Adsorbed layer on the stuffed honeycomb lattice, with V₁, V₁′, V₂, V₂′, ε_A and ε_B

The infinite stuffed honeycomb lattice consists of the integer points (x, y), of type A where x − y is divisible by 3 and B elsewhere, with metric R² = x² + xy + y². Each site has an occupation n = 0 or 1, and H = Σ V nᵢnⱼ, counting each pair once, with couplings labelled by symmetry class. A particle also costs ε_A on type A and ε_B on type B. The particles model adatoms on the top (A) and hollow (B) sites of a close-packed layer, ignoring any lower symmetry of the substrate.

class | R² | example | pairs per site
1 | 1 | (0,0) to (1,0), A–B | 2
1′ | 1 | (1,0) to (0,1), B–B | 1
2 | 3 | (2,0) to (0,1), B–B | 2
2′ | 3 | (0,0) to (1,1), A–A | 1

Bound the least energy per site E₀ at each coverage θ from 0 to 1, for (V₁, V₁′, V₂, V₂′, ε_A, ε_B) = (3, 2, 3, 3, 0, 3), (4, 2, 1, −1, 0, 1) and (4, 2, 1, 2, 2, 0).

With spatial averages θ = ⟨n⟩ and P = ⟨nᵢnⱼ⟩, the energy per site is E = 2V₁P₁ + V₁′P₁′ + 2V₂P₂ + V₂′P₂′ + (1/3)ε_A θ_A + (2/3)ε_B θ_B. An inequality that holds in every state of a small cluster can be averaged over all the cluster's symmetry images. That makes it a linear constraint on these moments in any configuration, periodic or not. Below, a, b, c, … are the values on a cluster's sites, in order, and brackets give the classes of their pairs. Coexisting domains of two structures attain the chord between their points (θ, E). Kanamori's method proves a chord to be E₀ by writing E minus the chord as a sum of nonnegative terms. Overall θ = (θ_A + 2θ_B)/3.

For (3, 2, 3, 3, 0, 3), E = 2θ_B + 6P₁ + 2P₁′ + 6P₂ + 3P₂′. A search of periodic cells suggests these structures, with moments (θ_A, θ_B, P₁, P₁′, P₂, P₂′):
I: the empty lattice; (0, 0, 0, 0, 0, 0); θ = 0, E = 0
II: particles only at (0,0), with periods (3,0), (0,3) (9-site √3×√3 cell); (1/3, 0, 0, 0, 0, 0); θ = 1/9, E = 0
III: particles only at (0,0), (2,0), (0,2), with periods (2,2), (−2,4) (12-site 2×2 cell); (1/4, 1/4, 0, 0, 0, 0); θ = 1/4, E = 1/2
IV: particles only at (0,0), (1,0), (3,0), (1,2), with periods (2,2), (−2,4) (12-site 2×2 cell); (1/2, 1/4, 1/12, 0, 0, 1/6); θ = 1/3, E = 3/2
V: particles only where x + y ≡ 0 mod 2 (6-site cell); (1/2, 1/2, 1/6, 1/6, 1/6, 1/6); θ = 1/2, E = 23/6
VI: vacancies only at (0,0), (1,0), (2,0), (0,2), (1,2), with periods (2,2), (−2,4) (12-site 2×2 cell); (3/4, 1/2, 1/3, 1/6, 1/6, 1/2); θ = 7/12, E = 35/6
VII: vacancies only where x + y ≡ 0 mod 3 (9-site √3×√3 cell); (2/3, 2/3, 4/9, 4/9, 1/3, 1/3); θ = 2/3, E = 71/9
VIII: vacancies only at (0,0), (2,0), (0,2), with periods (2,2), (−2,4) (12-site 2×2 cell); (3/4, 3/4, 1/2, 1/2, 1/2, 1/2); θ = 3/4, E = 10
IX: the full lattice; (1, 1, 1, 1, 1, 1); θ = 1, E = 19

Chord I–II is exact, as E = 2θ_B + 6P₁ + 2P₁′ + 6P₂ + 3P₂′ ≥ 0.
On the centred triangle a (2,−1), b (0,0), c (1,0), d (1,1) [types AABA; ac, bc, cd in class 1; ab, ad, bd in 2′], the integer N = a+b+c+d has ⟨N⟩ = 3θ_A + θ_B and ⟨N²⟩ = 3θ_A + θ_B + 6P₁ + 6P₂′, so (N−1)(N−2) ≥ 0 gives L₁ = 1 − 3θ_A − θ_B + 3P₁ + 3P₂′ ≥ 0.
Chord II–III is exact, as E − ((18/5)θ − 2/5) = (2/5)L₁ + (24/5)P₁ + 2P₁′ + 6P₂ + (9/5)P₂′ ≥ 0.
On the centred triangle a (1,−1), b (−1,0), c (0,0), d (0,1) [types BBAB; ac, bc, cd in 1; ab, ad, bd in 2], N = a+b+c+d has ⟨N⟩ = θ_A + 3θ_B and ⟨N²⟩ = θ_A + 3θ_B + 6P₁ + 6P₂, so (N−1)(N−2) ≥ 0 gives L₂ = 1 − θ_A − 3θ_B + 3P₁ + 3P₂ ≥ 0.
On the centred triangle a (1,−1), b (1,0), c (2,0), d (0,1) [types BBBB; ab, bc, bd in 1′; ac, ad, cd in 2], N = a+b+c+d has ⟨N⟩ = 4θ_B and ⟨N²⟩ = 4θ_B + 6P₁′ + 6P₂, so (N−1)(N−2) ≥ 0 gives L₃ = 1 − 4θ_B + 3P₁′ + 3P₂ ≥ 0.
Chord III–IV is exact, as E − (12θ − 5/2) = L₁ + L₂ + (1/2)L₃ + (1/2)P₁′ + (3/2)P₂ ≥ 0.
On (2,−1), (0,0), (1,1) [types AAA; all pairs in class 2′], (a+b+c−1)(a+b+c−2) ≥ 0 gives L₄ = 1 − 3θ_A + 3P₂′ ≥ 0.
On the rhombus a (0,0), b (1,0), c (−1,1), d (0,1) [types ABBB; ab, ac, ad in 1; bd, cd in 1′; bc in 2], N = a+b+c+d has ⟨N⟩ = θ_A + 3θ_B and ⟨N²⟩ = θ_A + 3θ_B + 6P₁ + 4P₁′ + 2P₂, so (N−1)(N−2) ≥ 0 gives L₅ = 1 − θ_A − 3θ_B + 3P₁ + 2P₁′ + P₂ ≥ 0.
Chord IV–V is exact, as E − (14θ − 19/6) = (1/3)L₁ + (17/12)L₂ + (1/2)L₃ + (2/3)L₄ + (1/4)L₅ ≥ 0.
On (2,0), (0,1), (1,2) [types BBB; all pairs in class 2], (a+b+c−1)(a+b+c−2) ≥ 0 gives L₆ = 1 − 3θ_B + 3P₂ ≥ 0.
On the sites of L₁, N = a+b+c+d has ⟨N⟩ = 3θ_A + θ_B and ⟨N²⟩ = 3θ_A + θ_B + 6P₁ + 6P₂′, so (N−2)(N−3) ≥ 0 gives L₇ = 3 − 6θ_A − 2θ_B + 3P₁ + 3P₂′ ≥ 0.
On the sites of L₂, N = a+b+c+d has ⟨N⟩ = θ_A + 3θ_B and ⟨N²⟩ = θ_A + 3θ_B + 6P₁ + 6P₂, so (N−2)(N−3) ≥ 0 gives L₈ = 3 − 2θ_A − 6θ_B + 3P₁ + 3P₂ ≥ 0.
On the sites of L₃, N = a+b+c+d has ⟨N⟩ = 4θ_B and ⟨N²⟩ = 4θ_B + 6P₁′ + 6P₂, so (N−2)(N−3) ≥ 0 gives L₉ = 3 − 8θ_B + 3P₁′ + 3P₂ ≥ 0.
Chord V–VI is exact, as E − (24θ − 49/6) = (1/12)L₃ + (1/3)L₆ + L₇ + L₈ + (7/12)L₉ ≥ 0.
On (0,0), (1,1) [types AA; in class 2′], L₁₀ = ⟨(1−a)(1−b)⟩ = 1 − 2θ_A + P₂′ ≥ 0.
Chord VI–VII is exact, as E − ((74/3)θ − 77/9) = (2/9)L₆ + (8/9)L₇ + (10/9)L₈ + (2/3)L₉ + (1/3)L₁₀ ≥ 0.
On (2,0), (0,1) [types BB; in class 2], L₁₁ = ⟨(1−a)(1−b)⟩ = 1 − 2θ_B + P₂ ≥ 0.
Chord VII–VIII is exact, as E − ((76/3)θ − 9) = (7/9)L₇ + (11/9)L₈ + (2/3)L₉ + (2/3)L₁₀ + (1/3)L₁₁ ≥ 0.
On (0,0), (1,0) [types AB; in class 1], L₁₂ = ⟨(1−a)(1−b)⟩ = 1 − θ_A − θ_B + P₁ ≥ 0.
On (1,0), (0,1) [types BB; in class 1′], L₁₃ = ⟨(1−a)(1−b)⟩ = 1 − 2θ_B + P₁′ ≥ 0.
Chord VIII–IX is exact, as E − (36θ − 17) = 3L₁₀ + 6L₁₁ + 6L₁₂ + 2L₁₃ ≥ 0.

So at chemical potential μ the ground state has θ = 1/9 for 0 < μ < 18/5, θ = 1/4 for 18/5 < μ < 12, θ = 1/3 for 12 < μ < 14, θ = 1/2 for 14 < μ < 24, θ = 7/12 for 24 < μ < 74/3, θ = 2/3 for 74/3 < μ < 76/3 and θ = 3/4 for 76/3 < μ < 36. A linear program at fixed θ also bounds E₀, starting from the range that the one-site moments leave each term alone (Fréchet's inequalities). The table gives its bound at the θ of II, III, IV, V, VI, VII and VIII as larger clusters are admitted, and the worst gap there, relative to the 17/12 by which V beats a random arrangement with the same θ, which has E = 21/4.

θ | 1/9 | 1/4 | 1/3 | 1/2 | 7/12 | 2/3 | 3/4 | gap
each term alone (Fréchet) | 0 | 1/4 | 1/2 | 1 | 4 | 7 | 10 | 200%
plus L on ≤ 3 sites | 0 | 5/12 | 2/3 | 5/2 | 19/4 | 7 | 10 | 94%
plus L on ≤ 4 sites | 0 | 1/2 | 3/2 | 23/6 | 35/6 | 71/9 | 10 | 0

For (4, 2, 1, −1, 0, 1), E = (2/3)θ_B + 8P₁ + 2P₁′ + 2P₂ − P₂′. The candidates are:
I: θ = 0, E = 0
X: particles on type A and vacancies on type B; (1, 0, 0, 0, 0, 1); θ = 1/3, E = −1
XI: particles only at (0,0), (3,0), (0,1), (1,1), (2,1), (0,3), with periods (2,2), (−2,4) (12-site 2×2 cell); (1, 1/4, 1/4, 0, 0, 1); θ = 1/2, E = 7/6
XII: vacancies only where x − y ≡ 1, 5 mod 6 (6-site cell); (1, 1/2, 1/2, 1/6, 1/6, 1); θ = 2/3, E = 4
XIII: vacancies only at (0,1), (2,1), with periods (2,2), (−2,4) (12-site 2×2 cell); (1, 3/4, 3/4, 1/2, 1/2, 1); θ = 5/6, E = 15/2
IX: θ = 1, E = 35/3

On the sites of L₁₀, L₁₄ = ⟨b(1−a)⟩ = θ_A − P₂′ ≥ 0.
Chord I–X is exact, as E + 3θ = L₁₄ + (8/3)θ_B + 8P₁ + 2P₁′ + 2P₂ ≥ 0.
Chord X–XI is exact, as E − (13θ − 16/3) = (1/3)L₂ + L₅ + 4L₁₂ + L₁₄ ≥ 0.
On (0,0), (2,0), (1,1) [types ABA; bc in 1; ac in 2′; ab in a further class 3, with R² = 4], (b+c−a)(b+c−a−1) ≥ 0 gives θ_A + P₁ − P₂′ − P₃ ≥ 0. On a (1,−1), b (0,0), c (1,0), d (2,0), e (0,1) [types BABBB; ab, bc, be in 1; ac, cd, ce in 1′; ad, ae, de in 2; bd in 3], N = a+b+c+d+e has ⟨N⟩ = θ_A + 4θ_B and ⟨N²⟩ = θ_A + 4θ_B + 6P₁ + 6P₁′ + 6P₂ + 2P₃, so (N−2)(N−3) ≥ 0 gives 3 − 2θ_A − 8θ_B + 3P₁ + 3P₁′ + 3P₂ + P₃ ≥ 0. Adding these two cancels P₃ and leaves L₁₅ = 3 − θ_A − 8θ_B + 4P₁ + 3P₁′ + 3P₂ − P₂′ ≥ 0.
Chord XI–XII is exact, as E − (17θ − 22/3) = (16/3)L₁₂ + (1/3)L₁₄ + (2/3)L₁₅ ≥ 0.
Chord XII–XIII is exact, as E − (21θ − 10) = (2/3)L₉ + 8L₁₂ + L₁₄ ≥ 0.
Chord XIII–IX is exact, as E − (25θ − 40/3) = 2L₁₁ + 8L₁₂ + 2L₁₃ + (1/3)(1 − θ_A) + (1 − P₂′) ≥ 0.
So θ = 1/3 for −3 < μ < 13, θ = 1/2 for 13 < μ < 17, θ = 2/3 for 17 < μ < 21 and θ = 5/6 for 21 < μ < 25.

For (4, 2, 1, 2, 2, 0), E = (2/3)θ_A + 8P₁ + 2P₁′ + 2P₂ + 2P₂′. The candidates are:
I: θ = 0, E = 0
XIV: particles only at (0,1), (2,1), with periods (2,2), (−2,4) (12-site 2×2 cell); (0, 1/4, 0, 0, 0, 0); θ = 1/6, E = 0
III: θ = 1/4, E = 1/6
XV: particles only where x − y ≡ 1, 5 mod 6 (6-site cell); (0, 1/2, 0, 1/6, 1/6, 0); θ = 1/3, E = 2/3
XVI: particles only at (1,0), (0,1), (2,1), (3,1), (1,2), (1,3), with periods (2,2), (−2,4) (12-site 2×2 cell); (0, 3/4, 0, 1/2, 1/2, 0); θ = 1/2, E = 2
XVII: vacancies on type A and particles on type B; (0, 1, 0, 1, 1, 0); θ = 2/3, E = 4
XVIII: vacancies only at (0,0), (2,2), with periods (3,0), (0,3) (9-site √3×√3 cell); (1/3, 1, 1/3, 1, 1, 0); θ = 7/9, E = 62/9
XIX: vacancies only at (0,0), with periods (3,0), (0,3) (9-site √3×√3 cell); (2/3, 1, 2/3, 1, 1, 1/3); θ = 8/9, E = 94/9
IX: θ = 1, E = 44/3

Chord I–XIV is exact, as E = (2/3)θ_A + 8P₁ + 2P₁′ + 2P₂ + 2P₂′ ≥ 0.
Chord XIV–III is exact, as E − (2θ − 1/3) = (1/3)L₃ + 8P₁ + P₁′ + P₂ + 2P₂′ ≥ 0.
Chord III–XV is exact, as E − (6θ − 4/3) = (1/3)L₂ + L₅ + 4P₁ + 2P₂′ ≥ 0.
On the centred hexagon a (1,−1), b (2,−1), c (0,0), d (1,0), e (2,0), f (0,1), g (1,1) [types BAABBBA], add these lines, whose means follow the arrows:
  −(b + c + g) → −3θ_A
  −2(a + d + e + f) → −8θ_B
  ab + ac + bd + be + cd + cf + dg + eg + fg → 9P₁
  ad + de + df → 3P₁′
  ae + af + ef → 3P₂
Over 2⁷ states the least sum is −3, so L₁₆ = 3 − 3θ_A − 8θ_B + 9P₁ + 3P₁′ + 3P₂ ≥ 0.
Chord XV–XVI is exact, as E − (8θ − 2) = (2/3)L₁₆ + 2P₁ + 2P₂′ ≥ 0.
On (0,0), (1,0), (0,1) [types ABB; ab, ac in 1; bc in 1′], (a+b+c−1)(a+b+c−2) ≥ 0 gives L₁₇ = 1 − θ_A − 2θ_B + 2P₁ + P₁′ ≥ 0.
Chord XVI–XVII is exact, as E − (12θ − 4) = (2/3)L₈ + 2L₁₇ + 2P₁ + 2P₂′ ≥ 0.
Chord XVII–XVIII is exact, as E − (26θ − 40/3) = 2L₁₁ + 8L₁₂ + 2L₁₃ + (4/3)(1 − θ_B) + 2P₂′ ≥ 0.
Chord XVIII–XIX is exact, as E − (32θ − 18) = (2/3)L₇ + 2L₁₁ + 6L₁₂ + 2L₁₃ + 6(1 − θ_B) ≥ 0.
Chord XIX–IX is exact, as E − (38θ − 70/3) = 2L₁₀ + 2L₁₁ + 8L₁₂ + 2L₁₃ + (28/3)(1 − θ_B) ≥ 0.
So θ = 1/6 for 0 < μ < 2, θ = 1/4 for 2 < μ < 6, θ = 1/3 for 6 < μ < 8, θ = 1/2 for 8 < μ < 12, θ = 2/3 for 12 < μ < 26, θ = 7/9 for 26 < μ < 32 and θ = 8/9 for 32 < μ < 38.

The searches whose results were kept took 0.5 s.